Which operators carry a lower bound: 3 electrons in 3 orbitals of the radical CC1[C]=N1 with its C2–C3 bond stretched to 1.60 Å

The radical C₃H₄N (SMILES CC1[C]=N1, with its heavy atoms numbered from the left), with its C2–C3 bond stretched from 1.45 to 1.60 Å. Bond lengths in Å: C3–N 1.25; C2–N 1.39. We keep 3 electrons in 3 localized ROHF/6-31G orbitals of the doublet, and freeze the other 26. Filled in the mean field: 1 = σ(C2–C3–N). Half filled: 2 = p(C2) − sp(C3) + sp(N). Empty: 3 = σ*(C2–N).

Let a_p and b_p remove an up and a down electron from orbital p, and E_pq = a_p†a_q + b_p†b_q. Then H = Σ h_pq E_pq + ½ Σ (pq|rs) (E_pq E_rs − δ_qr E_ps) is defined by these rounded integrals, with h_pq = h_qp and (pq|rs) = (qp|rs) = (rs|pq). Any others are set to zero. That can drop small repulsion integrals, apart from their mean field, which we add to h. With that and the rounding, this H is only a model of the active space. Energies are in millihartree.
h11 = −2088, h22 = −1234, h33 = −952, h12 = 32, h13 = −28, h23 = 4
(11|11) = 677, (11|22) = 447, (11|33) = 633, (22|22) = 419, (22|33) = 445, (33|33) = 661
(12|12) = 47, (13|13) = 142, (23|23) = 40
(11|12) = −35, (11|13) = 2, (11|23) = 10, (22|12) = 3, (22|13) = 30, (22|23) = −8, (33|12) = −59, (33|13) = −12, (33|23) = −2
(12|13) = 24, (12|23) = 8, (13|23) = −46

E₀ is the lowest energy of this finite-basis H for 3 electrons with total spin 1/2. ⟨H⟩ is linear in the moments γ_pq = ⟨E_pq⟩ and Γ(pq|rs) = ⟨E_pq E_rs⟩ − δ_qr γ_ps, the spin-free one- and two-electron reduced density matrices (RDMs). As H is real, we can take the state to be real, with γ_pq = γ_qp and Γ(pq|rs) = Γ(rs|pq) = Γ(qp|sr). Minimizing ⟨H⟩ over all values of the moments that meet a chosen set of necessary conditions is a semidefinite program, and gives a lower bound (the variational 2-RDM method, or bootstrap).

Our operators are the excitations E_pq, the triplet excitations M_pq = √6 b_p†a_q, the singlet pairs S_pq = b_q a_p + b_p a_q, the triplet pairs T_pq = √6 a_q a_p, the hole pairs S† and T†, and c_p = √2 a_p and c†. The square roots only clear fractions. Averaging a state over all directions of its spin leaves γ and Γ unchanged, so we always do so, for trial states too. Then γ and Γ determine the averages of our operators' products. Normal ordering gives
⟨M_pq†M_rs⟩ = 3δ_pr γ_qs − Γ(qp|rs) − 2Γ(qs|rp)
⟨S_pq†S_rs⟩ = Γ(pr|qs) + Γ(ps|qr)
For holes, add 2δ_pq w_rs + 2δ_rs w_pq − δ_ps w_rq − δ_rq w_ps to each Γ(pq|rs), where w = δ − γ.

The N-representability conditions that we impose are:
- Sum rules, two for the number of electrons and one for the total spin: R = Σ γ_pp − 3, R_pq = Σ_r Γ(pq|rr) − 2γ_pq and V = Σ Γ(pq|qp) are zero.
- Box bounds: 0 ≤ γ_pp ≤ 2, 0 ≤ Γ(pp|qq) ≤ 4, and any other γ is within ±1 and Γ within ±2.
- ⟨A†A⟩ ≥ 0 for each single operator A above.
- The square O†O has ⟨O†O⟩ ≥ 0 for every real combination O of the operators in a chosen basis, so that their moment matrix ⟨A†B⟩ is positive semidefinite. It has a block for each type of operator, and the constant 1 counts as type E. Complete blocks give the P (S, T), Q (S†, T†) and G (E, M) conditions.

This H is small enough to diagonalize, so we do that first. To make a trial state, we take the main kets of the exact lowest state, and optimize and round their amplitudes. This trial state, which we don't normalize, gives an upper bound. In its kets, pq creates the singlet pair a_p†b_q† + a_q†b_p†, pp creates a_p†b_p†, and a lone p creates a_p†.
ψ = 500|11 2⟩ − 32|33 2⟩ − 14|33 1⟩ + 7|22 3⟩ + 4|23 1⟩ + 2|13 2⟩
Its energy is U ≈ −3896.727, and its correlation energy, counted from its first ket, is 10.7. The orbitals hold 1.99, 1.00 and 0.01 electrons. By the gap we mean U minus the lower bound, and by a gain or loss a rise or fall of the lower bound. We also use E₀ to judge our progress and decide when to stop.

We start with all 43 operators in the basis. The bound is then −3897.032, and the gap is 0.305. Adding the T1 and T2 conditions as well, ⟨O†O + OO†⟩ ≥ 0 for every cubic O, would leave 0.036. The question is which of our operators the bound needs, if we let the gap grow to a limit of about 3.5. Choices are made before rounding, and ties or very near ties are broken arbitrarily. Gains, losses and computed bounds follow from the rounded gaps, so a very small gain or loss shows as zero. Moments, matrix entries, weights and other diagnostics are each rounded from unrounded values, so they can disagree in the last digits, or show as zero when small. Numbers are computed in floating point unless they are called proved. Proved bounds are rounded outwards, and the windows between them come from the printed numbers, as do percentages. By the minimizer we mean the optimal moments, taken near their analytic centre if they aren't unique.

Leaving aside the smallest blocks:
block | operators | gap without it | gap with no other block
E | 10 | 0.307 | 16.41
M | 9 | 1.489 | 8.74
S | 6 | 1.746 | 135.7
S† | 6 | 2.577 | 222.8
T | 3 | 0.305 | 1683
T† | 3 | 0.307 | 1562

The dual solution is a certificate: it writes ⟨H⟩ as the bound plus nonnegative terms, such as weighted squares. A term's slack is its value in ψ, so the slacks add up to the gap and show where the bound, or ψ, falls short. In a tight certificate, an operator's square can therefore have a large weight only if the operator nearly annihilates ψ. A certificate's split into squares isn't unique, so squares that we quote in different places can come from different splits.

These are some of the certificate's main squares:
weight | operator | slack
315 | M13 − 0.13 M11 − 0.12 M23 + 0.11 M12 + … | 0.193
225 | S13† + 0.21 S12† − 0.18 S11† − 0.05 S22† + … | 0.007
117 | E11 + E33 − 0.5 E13 − 2 + … | 0.008
45 | S33 + 0.16 S22 − 0.12 S23 − 0.07 S12 + … | 0.004
25 | S22† + 0.78 S12† + 0.34 S11† + … | 0.002
Since M13 puts an electron into the nearly full σ(C2–C3–N), it nearly annihilates ψ, and its square averages to only 0.028 there.
Since S13† puts an electron into the nearly full σ(C2–C3–N), it nearly annihilates ψ, and its square averages to only 0.0002 there.
The sum E11 + E33 counts the electrons in σ(C2–C3–N) and σ*(C2–N) together, and that number fluctuates much less than its parts: its variance is 0.0010 in ψ, against 0.018 for E11 alone.

Losses from leaving out sum rules instead: the R_pp → 0.000; the other R_pq → 0.000; the spin rules → 0.037; all but R → 0.047.

We first remove the whole of blocks E, T, T†, c and c†, which leaves a gap of 0.312. From here we remove one operator at a time. Removing an operator is like adding an infinite ε to its diagonal entry in the moment matrix. As ε grows, the bound falls at the rate Z, the operator's diagonal entry in the certificate's Gram matrix. But Z shrinks as other operators take over, at first over the range r = −Z/(dZ/dε). So Zr is a rough guide to the loss. It is usually too low, and far too low if the others can't take over fully. One extra solve gives Z and r for every operator, from the interior-point solver's Hessian on the central path at a barrier weight of gap/200. The first time, we try every removal by solving again. After that we try the four with the least Zr, five at random, and those that lost least when last tried. We take the one that loses least, and the tables show it with a random sample of the others that we tried.

With 21 operators left, the gap is 0.312. We try 21 removals, and show 7.
operator | Z | r | Zr | loss
M22 | 0.080 | 5.6 | 0.45 | 0.921
M32 | 0.31 | 1.2 | 0.37 | 0.602
S12 | 0.21 | 0.10 | 0.021 | 0.009
S22 | 45 | 0.0017 | 0.077 | 1.583
S33 | 50 | 0.00043 | 0.022 | 1.570
S11† | 16 | 0.0015 | 0.024 | 2.641
S33† | 0.094 | 0.26 | 0.024 | 0.038
We remove S12. That makes M13 matter more: its loss rises from 1.125 to 4.06.
The new minimizer has Γ(13|23) = 0.034 (0.028 in ψ; coefficient −92 in ⟨H⟩, counting every term with this moment). For A = S33, B = S12 and C = S11,
⟨A†A⟩ = 2Γ(33|33) = 0.01988
⟨A†B⟩ = 2Γ(13|23) = 0.0674, ⟨B†B⟩ = Γ(11|22) + Γ(12|21) = 0.994
⟨A†C⟩ = 2Γ(13|13) = −0.2504, ⟨B†C⟩ = 2Γ(11|12) = −0.011, ⟨C†C⟩ = 2Γ(11|11) = 3.98
So O = A − 0.07B + 0.06C has ⟨O†O⟩ = −0.00031, against 0.00026 in ψ.

With 20 operators left, the gap is 0.321. We try 11 removals, and show 6.
operator | Z | r | Zr | loss
S11 | 0.012 | 0.94 | 0.011 | 0.021
S13 | 266 | 0.00046 | 0.12 | 0.290
S22 | 48 | 0.0020 | 0.10 | 1.583
S33 | 2.0 | 0.010 | 0.020 | 1.571
S23† | 0.031 | 0.77 | 0.024 | 0.047
S33† | 0.081 | 0.27 | 0.022 | 0.036
We remove S11, which takes a singlet pair from σ(C2–C3–N). That makes M31 matter more: its loss rises from 3.96 to 5.83.
The new minimizer has Γ(23|23) = −0.00111 (0.0000 in ψ; coefficient 40 in ⟨H⟩), Γ(11|11) = 1.99, Γ(12|12) = −0.0005, Γ(13|13) = −0.125, Γ(22|22) = 0.00025 and Γ(33|33) = 0.0100. For O = S22 + 0.5 S33 + 0.03 S11,
⟨O†O⟩ = 2Γ(22|22) + 0.5Γ(33|33) + 0.0018Γ(11|11) + 2Γ(23|23) + 0.12Γ(12|12) + 0.06Γ(13|13) = 0.00050 + 0.00500 + 0.00358 − 0.00222 − 0.00006 − 0.00750 = −0.00070, against 0.0016 in ψ.

With 19 operators left, the gap is 0.342. We try 9 removals, and show 7.
operator | Z | r | Zr | loss
M11 | 39 | 0.0026 | 0.10 | 0.095
M12 | 5.8 | 0.010 | 0.058 | 0.150
M21 | 0.093 | 4.9 | 0.46 | 0.617
M32 | 0.39 | 5.9 | 2.3 | 2.629
S11† | 14 | 0.0016 | 0.022 | 3.32
S13† | 203 | 0.00060 | 0.12 | 0.161
S33† | 0.080 | 0.28 | 0.022 | 0.036
We remove S33†, which puts a singlet pair into σ*(C2–N). That makes M31 matter more: its loss rises from 5.83 to 275.4.
The new minimizer has Γ(12|12) = −0.0012 (0.0000 in ψ; coefficient 47 in ⟨H⟩). For A = S11†, B = S22†, C = S33† and D = S23†,
⟨A†A⟩ = 4 − 4γ11 + 2Γ(11|11) = 0.01922
⟨A†B⟩ = 2Γ(12|12) = −0.00236, ⟨B†B⟩ = 4 − 4γ22 + 2Γ(22|22) = 0.00261
⟨A†C⟩ = 2Γ(13|13) = −0.2515, ⟨B†C⟩ = 2Γ(23|23) = −0.0022, ⟨C†C⟩ = 4 − 4γ33 + 2Γ(33|33) = 3.979
⟨A†D⟩ = 2Γ(12|13) = −0.0365, ⟨B†D⟩ = −2γ23 + 2Γ(22|23) = 0.0004, ⟨C†D⟩ = −2γ23 + 2Γ(23|33) = 0.001, ⟨D†D⟩ = 2 − γ22 − γ33 + Γ(22|33) + Γ(23|32) = 0.99
So O = A + 0.9B + 0.06C + 0.04D has ⟨O†O⟩ = −0.00031, against 0.0028 in ψ.

With 18 operators left, the gap is 0.378. We try 10 removals, and show 8.
operator | Z | r | Zr | loss
M11 | 29 | 0.0028 | 0.081 | 0.149
M12 | 3.2 | 0.014 | 0.045 | 0.123
M23 | 8.6 | 0.026 | 0.22 | 0.431
M32 | 0.40 | 8.4 | 3.4 | 5.74
M33 | 34 | 0.0025 | 0.085 | 0.165
S22 | 54 | 0.0020 | 0.11 | 2.366
S13† | 184 | 0.00041 | 0.075 | 0.156
S23† | 0.030 | 1.2 | 0.036 | 0.061
We remove S23†.
The new minimizer has Γ(12|22) = −0.006 (0.000 in ψ; coefficient 6 in ⟨H⟩). For A = S22†, B = S12†, C = S11† and D = S23†,
⟨A†A⟩ = 4 − 4γ22 + 2Γ(22|22) = 0.0029
⟨A†B⟩ = −2γ12 + 2Γ(12|22) = −0.0027, ⟨B†B⟩ = 2 − γ11 − γ22 + Γ(11|22) + Γ(12|21) = 0.0040
⟨A†C⟩ = 2Γ(12|12) = −0.0041, ⟨B†C⟩ = −2γ12 + 2Γ(11|12) = −0.0008, ⟨C†C⟩ = 4 − 4γ11 + 2Γ(11|11) = 0.020
⟨A†D⟩ = −2γ23 + 2Γ(22|23) = −0.024, ⟨B†D⟩ = −γ13 + Γ(12|23) + Γ(13|22) = −0.026, ⟨C†D⟩ = 2Γ(12|13) = −0.035, ⟨D†D⟩ = 2 − γ22 − γ33 + Γ(22|33) + Γ(23|32) = 1.00
So O = A + 0.8B + 0.3C + 0.06D has ⟨O†O⟩ = −0.0029, against 0.0020 in ψ.

With 17 operators left, the gap is 0.439. We try 8 removals.
operator | Z | r | Zr | loss
M11 | 32 | 0.0026 | 0.083 | 0.311
M12 | 3.6 | 0.014 | 0.050 | 0.142
M21 | 0.12 | 6.8 | 0.82 | 1.954
M23 | 7.2 | 0.025 | 0.18 | 0.383
M33 | 41 | 0.0074 | 0.30 | 0.164
S13 | 220 | 0.0016 | 0.35 | 0.451
S33 | 1.1 | 0.077 | 0.085 | 2.213
S13† | 173 | 0.00046 | 0.080 | 0.149
We remove M12. That makes M21 matter more: its loss rises from 1.954 to 99.8.
The new minimizer has Γ(11|23) = 0.026 (0.000 in ψ; coefficient 20 in ⟨H⟩). For A = M33, B = M13, C = M12 and D = M31,
⟨A†A⟩ = 3γ33 − 3Γ(33|33) = 0.00070
⟨A†B⟩ = −3Γ(13|33) = −0.00013, ⟨B†B⟩ = 3γ33 − 2Γ(11|33) − Γ(13|31) = 0.0298
⟨A†C⟩ = −Γ(12|33) − 2Γ(13|32) = −0.0025, ⟨B†C⟩ = 3γ23 − 2Γ(11|23) − Γ(12|31) = 0.0004, ⟨C†C⟩ = 3γ22 − 2Γ(11|22) − Γ(12|21) = 0.017
⟨A†D⟩ = 3γ13 − 3Γ(13|33) = 0.0213, ⟨B†D⟩ = −3Γ(13|13) = 0.377, ⟨C†D⟩ = −3Γ(12|13) = 0.066, ⟨D†D⟩ = 3γ11 − 2Γ(11|33) − Γ(13|31) = 5.97
So O = A + 0.4B + 0.2C − 0.03D has ⟨O†O⟩ = −0.00064, against 0.0018 in ψ.

With 16 operators left, the gap is 0.581. We try 12 removals, and show 9.
operator | Z | r | Zr | loss
M11 | 31 | 0.0053 | 0.16 | 4.58
M23 | 5.8 | 0.085 | 0.49 | 0.634
M32 | 0.44 | 37 | 16 | 6.68
S13 | 277 | 0.0067 | 1.9 | 2.391
S22 | 55 | 0.0020 | 0.11 | 2.48
S23 | 30 | 0.035 | 1.1 | 2.377
S11† | 4.1 | 0.19 | 0.78 | 94.0
S12† | 28 | 0.020 | 0.56 | 81.0
S13† | 101 | 0.00018 | 0.018 | 0.080
We remove S13†, which puts a singlet pair into σ(C2–C3–N) and σ*(C2–N).
The new minimizer has Γ(12|31) = −0.016 (0.000 in ψ; coefficient 48 in ⟨H⟩) and γ23 = 0.013 (0.001 in ψ; coefficient 8 in ⟨H⟩). For A = S13† and B = S12†,
⟨A†A⟩ = 2 − γ11 − γ33 + Γ(11|33) + Γ(13|31) = 0
⟨A†B⟩ = −γ23 + Γ(11|23) + Γ(12|31) = −0.0026, ⟨B†B⟩ = 2 − γ11 − γ22 + Γ(11|22) + Γ(12|21) = 0.0022
So O = A + 0.7B has ⟨O†O⟩ = −0.0026, against 0.0014 in ψ.

With 15 operators left, the gap is 0.661. We try 11 removals, and show 6.
operator | Z | r | Zr | loss
M21 | 0.19 | 286 | 54 | 99.7
M22 | 0.069 | 79 | 5.5 | 5.22
M33 | 39 | 0.0092 | 0.36 | 0.507
S13 | 255 | 0.013 | 3.3 | 15.70
S22 | 58 | 0.0023 | 0.13 | 15.43
S33 | 1.2 | 0.079 | 0.095 | 2.42
We remove M33, which flips the spin in σ*(C2–N).
The new minimizer has Γ(23|33) = 0.008 (0.001 in ψ; coefficient −4 in ⟨H⟩) and Γ(33|33) = 0.0131 (0.0097 in ψ). For A = M33 and B = M23,
⟨A†A⟩ = 3γ33 − 3Γ(33|33) = 0
⟨A†B⟩ = −3Γ(23|33) = −0.025, ⟨B†B⟩ = 3γ33 − 2Γ(22|33) − Γ(23|32) = 0.020
So O = A + 0.7B has ⟨O†O⟩ = −0.025, against 0.0068 in ψ.

Every removal that we try now would take the gap past our limit, so we stop. A check of all the removals shows that the cheapest, of M22, would raise it to 8.75. We end with these 14 operators, for which the bound is −3897.895 and the gap is 1.168:
Block M: all but M12 and M33
Block S: all but S11 and S12
Block S†: S11†, S12†, S22†

Losses don't add. Two operators that can stand in for each other lose more together than the sum, and two that need each other lose less. We try a random 40 of the 71 pairs that share an orbital or a block. These are the three that lose most relative to the sum, the two that lose least, and two more at random:
A | B | without A | without B | without both
M13 | M31 | 425 | 274.7 | 601
M13 | S11† | 425 | 93.8 | 563
M22 | M32 | 7.58 | 8.73 | 13.43
M23 | M32 | 10.65 | 8.73 | 309
M23 | S33 | 10.65 | 34.5 | 242.3
M32 | S22 | 8.73 | 20.53 | 131.0
S22 | S12† | 20.53 | 81.1 | 85.3

For comparison, a greedy search upwards from an empty basis picks these, with the gap after each: S11, S12, S13 and S33 → 935; S23 → 405; S22 → 135.7; S11†, S12† and S13† → 37.1; S22† → 6.47; S23† and S33† → 1.679; M32 and M33 → 1.481.

For a proof in whole numbers, we take the conditions that we chose, and leave out operators or split blocks wherever that loses little. We then search for whole numbers near their sum-of-squares certificate for 400⟨H⟩, by lattice reduction and simulated annealing, having found nothing good enough for 10⟨H⟩, 20⟨H⟩, 40⟨H⟩ or 100⟨H⟩. Each Gram matrix Z below is given by its lower triangle. It is positive semidefinite, since in Gaussian elimination every pivot is positive, and so Σ Z_AB ⟨A†B⟩ ≥ 0.

M13: 142316
M11: 3200 14239
M23: −13606 −4982 3004
M31: −9467 194 779 642
M32: 5354 80 −496 −357 202
M21: −3200 −357 388 204 −120 79
M22: −1919 −124 204 125 −72 45 27
Pivots: 142316, 14167, 160, 0.14, 0.18, 0.25, 0.26

S13: 113298
S22: 1420 24618
S23: −32363 −1155 12974
S33: −7891 3256 −153 2446
Pivots: 113298, 24600, 3707, 5.8

S22†: 12946
S12†: 10249 12151
S11†: 4700 2046 2409
Pivots: 12946, 4037, 7.8

Single squares, with |O|² = O†O: 16950|M33|² + 80228|S13†|²
Sum rules: −437600 R + 170183 R11 − 38326 R12 + 21964 R13 − 3624 R22 − 988 R23 + 174891 R33 + 3116 V
Subtract the averages of all these from 400⟨H⟩. For example, these coefficients of 400⟨H⟩ split as follows:
Γ(12|13): 19200 = 19200 (M)
Γ(12|21): 18800 = 417 (M) + 12151 (S†) + 6232 (sum rules)
Γ(12|23): 6400 = 6400 (M)
Γ(12|33): −47200 = 55852 (M) − 64726 (S) − 38326 (sum rules)
Γ(13|13): 56800 = 56802 (M) − 2 (remainder)
Γ(13|23): −36800 = −36798 (M) − 2 (remainder)
The remainder is −1558978 − 99γ11 + 516Γ(11|33) − 2Γ(13|13) − 2Γ(13|23) + 9261Γ(22|22) + 171Γ(22|33) + 151Γ(33|33), which by the box bounds is at least −1559184.
So E₀ ≥ −1559184/400. The computed bound was −3897.895, so this shorter proof gives up 0.065.

With the trial state, we have proved −3897.960 ≤ E₀ ≤ −3896.727, a window of 1.233, or 12% of ψ's correlation energy. Our earlier diagonalization gave E₀ ≈ −3896.764, so the lower bound is off by 1.196 and the upper by 0.037.